30 particles with the Coulomb repulsion 1/r in a periodic 3D cell

30 identical classical particles lie in a periodic cell of volume 30, which is the primitive cell of a bcc lattice. They and their images interact by v(r) = 1/r, in a uniform neutralizing background. Enclose e₀, the least value of the energy per particle e.

Bounds are rounded outwards (lower ones down, upper ones up) after allowing for numerical error, which can move even a round value. Gaps come from the printed bounds.

The edges are 3.39, 3.39, 3.39, and the wave exp(2πik·x) with indices (n₁ n₂ n₃) has k² = q/7.663, where q = n₁² + n₂² + n₃² + n₁n₂ + n₁n₃ + n₂n₃. Take Ewald's split v = s + w with s = erfc(√π r)/r, and let a hat denote the Fourier transform. Then e = b + ½ Σ s(r) + ½ Σ m ŵ(k). The first sum is over a particle's partners and images, averaged over particles, and the second over k ≠ 0, with m = |Σ exp(2πik·x)|²/900. The constant is b = [−ŝ(0) − w(0)]/2 = −1.5. Both sums are nonnegative, so e₀ ≥ −1.5001.

A Bravais lattice fits if its reciprocal basis has integer indices with determinant ±30. The best found are:
basis | q | first three r (partners) | ½ Σ s | ½ Σ m ŵ | e, at most
(2 −1 2) (3 1 −2) (0 3 0) | 9, 9, 9 | 1.017 (2), 1.082 (2), 1.107 (2) | 0.02858 | 0.03122 | −1.44020
(2 −2 2) (1 −2 −2) (1 3 −2) | 8, 9, 9 | 1.076 (4), 1.082 (2), 1.107 (2) | 0.028113 | 0.031768 | −1.44011
(2 −2 −2) (3 −2 1) (3 1 −2) | 8, 9, 9 | 1.017 (2), 1.076 (4), 1.107 (2) | 0.03053 | 0.03392 | −1.4355
(3 −1 0) (2 −1 −3) (0 3 −3) | 7, 9, 9 | 1.017 (4), 1.107 (2), 1.13 (2) | 0.03243 | 0.03763 | −1.4299
The best of 304 numerical descents is lower by 0.00042. A particle's nearest partners average 0.8 at 1.03, 0.8 at 1.06, 2.4 at 1.08–1.09, 4 at 1.12–1.13, 1.2 at 1.15 and 0.8 at 1.17, and its verified energy gives e₀ ≤ −1.44062.

Following Delsarte and Yudin, move a function g(x) = Σ g_k cos(2πk·x)/30 from the first sum to the second. Both stay nonnegative if g lies below s summed over images and g_k ≥ −ŵ(k), and the bound rises by [g₀ − g(0)]/2. Linear programs find g, and Taylor bounds on boxes prove the inequality. Gaps are relative to the 0.0594 between b and the upper bound. Unused waves have g_k = 0, so their ½ Σ m ŵ is dropped, which is listed for the best trial on the same scale. The relaxed (dual) optimum can give an unused wave an impossible m ≤ −0.002, and the first with k² < 5.5 is named.
q up to | waves | lower bound | gap | dropped | violated | seconds
2 | 18 | −1.4967 | 94% | 53% | m(2 0 −1) = −0.26 | 0.1
5 | 78 | −1.4790 | 65% | 53% | m(3 −1 −1) = −0.34 | 0.2
9 | 176 | −1.4691 | 48% | 10% | m(3 2 −2) = −0.038 | 0.5
18 | 458 | −1.44712 | 11% | under 0.1% | m(4 2 −3) = −0.098 | 0.5
28 | 934 | −1.44568 | 8.5% | under 0.1% | m(6 2 −3) = −0.053 | 2.5
37 | 1408 | −1.44566 | 8.5% | under 0.1% | m(7 0 −2) = −0.059 | 3.5
So −1.44566 ≤ e₀ ≤ −1.44062.

Some waves of the best certificate, with m averaged over those related by symmetry (uncertified; 0 means zero within the solvers' tolerance):
indices | number | q | k | ŵ | ŵ + g_k | m, relaxed | m, trial
(1 0 0) | 12 | 1 | 0.361 | 1.62 | 1.65 | 0 | 0
(1 1 −1) | 6 | 2 | 0.511 | 0.537 | 0.541 | 0 | 0
(2 0 −1) | 24 | 3 | 0.626 | 0.238 | 0.230 | 0 | 8×10⁻⁶
(2 0 0) | 12 | 4 | 0.722 | 0.118 | 0.105 | 0 | 5×10⁻⁷
(2 1 −1) | 24 | 5 | 0.808 | 0.0628 | 0.0469 | 0 | 0.0003
(3 −1 −1) | 8 | 6 | 0.885 | 0.0347 | 0.0205 | 0 | 4×10⁻⁶
(3 0 −1) | 48 | 7 | 0.956 | 0.0198 | 0.00751 | 0 | 0.00072
(2 2 −2) | 6 | 8 | 1.022 | 0.0115 | 0.00098 | 0 | 0.20
(3 0 0) | 12 | 9 | 1.084 | 0.00677 | 0 | 0.20 | 0.060
(3 1 −2) | 24 | 9 | 1.084 | 0.00677 | 0 | 0.076 | 0.19
(3 1 −1) | 24 | 10 | 1.142 | 0.00404 | 0 | 0.23 | 0.0046
(4 −1 −1) | 24 | 11 | 1.198 | 0.00244 | 0 | 0.025 | 0.14
(4 0 −2) | 24 | 12 | 1.251 | 0.00148 | 0 | 0.14 | 0.021
(3 2 −2) | 24 | 13 | 1.302 | 0.000909 | 3.0×10⁻⁵ | 0 | 0
(4 0 −1) | 48 | 13 | 1.302 | 0.000909 | 0 | 0.0016 | 0.062
Over all waves, and from unrounded values, the trial's ½ Σ (ŵ + g_k) m is 33% of the gap, with 11% from (2 2 −2), and its pairs' s − g is the rest.

The infinite bcc crystal has e = −1.44423. That lies within the enclosure, so no frustration is proved.